At which order in the interaction does each density-matrix bound fail? NaPH₂, (6e, 8o)

The model geometry is Cs, with these bond lengths in Å: Na–P 2.65; each P–H 1.44. Angles: H1–P–H2 92°, H1–P–Na 90°. H is the Coulomb Hamiltonian of 6 electrons in the 8 active orbitals of a ¹A′ CASSCF/cc-pVDZ solution, with 11 inner orbitals (9 a′, 2 a″) kept full. The orbitals listed are the canonical Hartree–Fock orbitals of this H. This finite model is defined by its integrals in double precision, and its lower bounds say nothing about the continuum.

Orbitals (Cs labels; main atomic weights; outer means beyond the valence shells):
1 (a″): σ(P–H); H 1s 55%, P 3p 44%
2 (a′): on P; P 3p 56%, P 3s 28%
3 (a′): σ(Na–P); P 3p 82%, Na 3s 12%
4 (a″): σ*(P–H); P 3p 52%, H 1s 37%, non-valence 10%
5 (a′): partly outer
6 (a′): outer
7 (a″), 8 (a′): outer P d

The determinant Φ with occupations |22200000⟩ lies at −503.7476 hartree. E is H's lowest singlet eigenvalue, in millihartree (mEh) from there, and −E will be called the correlation energy. Now let F be Φ's Fock operator and H(λ) = F + λ(H − F), with integrals again in double precision. E(λ) is its lowest singlet eigenvalue minus ⟨Φ|H(λ)|Φ⟩. How do the lower bounds on E(λ)/λ² depend on λ?

Energy bounds are rounded outwards (lower ones down, upper ones up). The gaps and percentages that follow come from the printed numbers.

⟨H⟩ is linear in the one- and two-electron density matrices (the moments), so its minimum under conditions that every state obeys is a lower bound, here certified in interval arithmetic. The minimizing moments are called the optimum. With annihilators a, occupations n = a†a and their total N, ⟨B†B⟩ ≥ 0 for any linear combination B of monomials aa (D), a†a† (Q) or a†a (G). For aaa (T1) or a†aa (T2), the three-electron terms cancel in ⟨B†B + BB†⟩ ≥ 0. The moments are spin-invariant, and obey the sum rules ⟨X(N − 6)⟩ = ⟨XS_z⟩ = 0 for X = 1 or a†a.

The orbital energies are −434, −349, −250, 345, 411, 551, 580, 684 mEh. As λ → 0, E/λ² tends to the MP2 energy. In it, moving electrons i,j → a,b gives −c(x² + y² − xy)/Δ, with the repulsion integrals x = (i,a|j,b) and y = (i,b|j,a), the rise Δ in orbital energies, and c = 1, 2 or 4 orderings of the indices. The largest terms are:
2,3 → 5,6: (2,5|3,6) = −18 and (2,6|3,5) = 38, so −4×(18² + 38² + 18×38)/1561 = −6.3
2,3 → 4,7: (2,4|3,7) = 50 and (2,7|3,4) = 14, so −4×(50² + 14² − 50×14)/1524 = −5.2
1,2 → 4,8: (1,4|2,8) = −22 and (1,8|2,4) = 33, so −4×(22² + 33² + 22×33)/1812 = −5.1
1,3 → 5,7: (1,5|3,7) = 14 and (1,7|3,5) = −35, so −4×(14² + 35² + 14×35)/1675 = −4.6
2,2 → 4,4: (2,4|2,4) = 80, so −80²/1388 = −4.6
3,3 → 5,5: (3,5|3,5) = 77, so −77²/1322 = −4.5
1,1 → 4,4: (1,4|1,4) = 66, so −66²/1558 = −2.8
From unrounded integrals, all terms add up to −60.18 (uncertified).

Bounds on E/λ², from above by the numerically exact full-CI state Ψ, with each gap as a share of that correlation energy. Pauli caps each spin orbital at one electron, and – was not solved.
λ | weight of Φ | upper | D+Pauli | DQ | DG | DQG | DQG+T1 | DQG+T1+T2
1/32 | 0.99996 | −60.49 | −6849 (11223%) | −280 (363%) | −69.24 (14%) | −67.70 (12%) | −63.39 (4.8%) | –
1/16 | 0.99985 | −60.80 | −3642 (5890%) | −282 (364%) | −69.66 (15%) | −68.08 (12%) | −63.72 (4.8%) | –
1/8 | 0.9994 | −61.4540 | −2050 (3236%) | −286 (365%) | −70.55 (15%) | −68.86 (12%) | −64.40 (4.8%) | −61.4550 (0.0016%)
1/4 | 0.9975 | −62.7986 | −1268 (1919%) | −295 (370%) | −72.43 (15%) | −70.53 (12%) | −65.86 (4.9%) | −62.8042 (0.0089%)
1/2 | 0.9888 | −65.7450 | −892 (1257%) | −319 (385%) | −76.74 (17%) | −74.41 (13%) | −69.19 (5.2%) | −65.7812 (0.055%)
1 | 0.944 | −73.007 | −713 (877%) | −387 (430%) | −88.19 (21%) | −85.12 (17%) | −78.24 (7.2%) | −73.288 (0.38%)
2 | 0.595 | −97.88 | −565 (477%) | −466 (376%) | −134.2 (37%) | −132.5 (35%) | −121.4 (24%) | −103.24 (5.5%)
−1/2 | 0.9921 | −55.7174 | −1547 (2677%) | −259 (365%) | −63.31 (14%) | −62.42 (12%) | −58.65 (5.3%) | −55.7314 (0.025%)
−1 | 0.972 | −52.0214 | −981 (1786%) | −251.5 (383%) | −59.39 (14%) | −58.85 (13%) | −55.30 (6.3%) | −52.0889 (0.13%)
seconds at λ = 1 | – | – | 0.09 | 0.09 | 0.2 | 0.2 | 0.4 | 3.8

If a gap in E goes as λᵖ, then doubling λ multiplies the gap in E/λ² by 2ᵖ⁻².
conditions | λ | p
D+Pauli | 1/32 to 1/16 | 2 + log₂(3581.2/6788.51) = 1.1
DQ | 1/32 to 1/16 | 2 + log₂(221.2/219.51) = 2.0
DG | 1/32 to 1/16 | 2 + log₂(8.86/8.75) = 2.0
DQG | 1/32 to 1/16 | 2 + log₂(7.28/7.21) = 2.0
DQG+T1 | 1/32 to 1/16 | 2 + log₂(2.92/2.90) = 2.0
DQG+T1+T2 | 1/4 to 1/2 | 2 + log₂(0.0362/0.0056) = 4.7
To judge by these couplings: D+Pauli fails already at first order; DQ, DG, DQG and DQG+T1 get the second-order (MP2) term wrong; DQG+T1+T2 has an error that falls much faster than λ².

An eigenvalue is the least value of a condition's mean square over B with coefficients of norm 1. These are uncertified, like the moments below (– if above −10⁻⁵).
λ | 1/8 | 1/4 | 1/2 | 1 | 2 | −1/2 | −1
G at the DQ optimum | −0.0086 | −0.035 | −0.15 | −0.57 | −1.2 | −0.10 | −0.33
T1 at the DQG optimum | −0.00007 | −0.00031 | −0.0015 | −0.0088 | −0.075 | −0.00077 | −0.0023
T2 at the DQG optimum | −0.00009 | −0.00040 | −0.0020 | −0.013 | −0.12 | −0.0010 | −0.0033

At λ = 1/4, the DQ optimum violates G, for example on orbitals 1 [σ(P–H)] and 2 [on P]. Take B₁ = a†₂↑a₁↓ and B₂ = a†₁↑a₂↓.
rounded mean of | Ψ | DQ
B₁†B₁ = n₁↓(1−n₂↑) = n₁↓ − n₁↓n₂↑ | 0.0009 | 0.0008
B₂†B₂ = (1−n₁↑)n₂↓ = n₂↓ − n₁↑n₂↓ | 0.0005 | −0.0002
B₁†B₂ = a†₁↓a₂↑a†₁↑a₂↓ = −a†₁↑a†₁↓a₂↓a₂↑ | −0.0002 | −0.0031
The last column's −0.0002 for B₂ is already impossible, and the cross term makes it worse. For B = B₁ + B₂, ⟨B†B⟩ = 0.0008 − 0.0002 − 2×0.0031 = −0.0056, against 0.0010 in Ψ.

At λ = 1/4, the DQG optimum violates T1, for example on orbitals 1 [σ(P–H)], 2 [on P] and 4 [σ*(P–H)]. For B = a₄↑a₂↑a₁↑ (braces are anticommutators), {B†, B} = n₁↑n₂↑n₄↑ + (1−n₁↑)(1−n₂↑)(1−n₄↑) = 1 − n₁↑ − n₂↑ − n₄↑ + n₁↑n₂↑ + n₁↑n₄↑ + n₂↑n₄↑ has the mean 0.00003 in Ψ, but −0.00005 in that optimum.

At λ = 1/4, the DQG optimum violates T2, for example on orbitals 3 [σ(Na–P)], 4 [σ*(P–H)] and 5 [partly outer]. Take B₁ = a†₅↓a₄↓a₃↑ and B₂ = a†₄↑a₅↑a₃↑.
rounded mean of | Ψ | DQG
{B₁†, B₁} = n₃↑n₄↓(1−n₅↓) + (1−n₃↑)(1−n₄↓)n₅↓ = n₅↓ + n₃↑n₄↓ − n₃↑n₅↓ − n₄↓n₅↓ | 0.00086 | 0.00074
{B₂†, B₂} = n₃↑(1−n₄↑)n₅↑ + (1−n₃↑)n₄↑(1−n₅↑) | 0.00026 | 0.00005
{B₁†, B₂} = [n₃↑ + (1−n₃↑)]a†₄↑a†₄↓a₅↓a₅↑ = a†₄↑a†₄↓a₅↓a₅↑ | 0.00021 | 0.00030
In the last column the cross term's size exceeds the Cauchy–Schwarz limit √(0.00074×0.00005) = 0.00019. For B = B₁ − 2B₂, ⟨B†B + BB†⟩ = 0.00074 + 4×0.00005 − 4×0.00030 = −0.00026, against 0.00106 in Ψ.

At λ = 2, the DQ optimum violates G, for example on orbitals 1 [σ(P–H)], 3 [σ(Na–P)] and 4 [σ*(P–H)]. Take B₁ = a†₄↑a₃↓ and B₂ = a†₁↑a₃↓.
rounded mean of | Ψ | DQ
B₁†B₁ = n₃↓(1−n₄↑) = n₃↓ − n₃↓n₄↑ | 0.714 | 0.355
B₂†B₂ = (1−n₁↑)n₃↓ = n₃↓ − n₁↑n₃↓ | 0.091 | 0.051
B₁†B₂ = −n₃↓a†₁↑a₄↑ | 0.084 | 0.278
In the last column the cross term's size exceeds the Cauchy–Schwarz limit √(0.355×0.051) = 0.135. For B = B₁ − B₂, ⟨B†B⟩ = 0.355 + 0.051 − 2×0.278 = −0.150, against 0.637 in Ψ.

At λ = −1, the DG optimum violates Q, for example on orbitals 1 [σ(P–H)], 2 [on P], 4 [σ*(P–H)] and 5 [partly outer]. Take B₁ = a†₄↑a†₄↓, B₂ = a†₅↑a†₅↓, B₃ = a†₂↑a†₂↓ and B₄ = a†₁↑a†₁↓.
rounded mean of | Ψ | DG
B₁†B₁ = (1−n₄↑)(1−n₄↓) = 1 − n₄↑ − n₄↓ + n₄↑n₄↓ | 0.9885 | 0.9893
B₂†B₂ = (1−n₅↑)(1−n₅↓) = 1 − n₅↑ − n₅↓ + n₅↑n₅↓ | 0.9893 | 0.9892
B₃†B₃ = (1−n₂↑)(1−n₂↓) = 1 − n₂↑ − n₂↓ + n₂↑n₂↓ | 0.0044 | 0.0063
B₄†B₄ = (1−n₁↑)(1−n₁↓) = 1 − n₁↑ − n₁↓ + n₁↑n₁↓ | 0.0027 | 0.0054
B₁†B₂ = a₄↓a₄↑a†₅↑a†₅↓ = a†₅↑a†₅↓a₄↓a₄↑ | 0.0019 | 0.0041
B₁†B₃ = a₄↓a₄↑a†₂↑a†₂↓ = a†₂↑a†₂↓a₄↓a₄↑ | 0.0436 | 0.0530
B₁†B₄ = a₄↓a₄↑a†₁↑a†₁↓ = a†₁↑a†₁↓a₄↓a₄↑ | 0.0366 | 0.0602
B₂†B₃ = a₅↓a₅↑a†₂↑a†₂↓ = a†₂↑a†₂↓a₅↓a₅↑ | 0.0217 | 0.0324
B₂†B₄ = a₅↓a₅↑a†₁↑a†₁↓ = a†₁↑a†₁↓a₅↓a₅↑ | 0.0149 | 0.0265
B₃†B₄ = a₂↓a₂↑a†₁↑a†₁↓ = a†₁↑a†₁↓a₂↓a₂↑ | 0.0024 | 0.0002
For B = B₁ + B₂ − 10B₃ − 12B₄, the last column gives ⟨B†B⟩ = 0.9893 + 0.9892 + 100×0.0063 + 144×0.0054 + 2×0.0041 − 20×0.0530 − 24×0.0602 − 20×0.0324 − 24×0.0265 + 240×0.0002 = −0.3465, against 0.8444 in Ψ.

The DQ gap is 21 times the DG gap with repulsion (λ = 1), and 27 times it with attraction (λ = −1).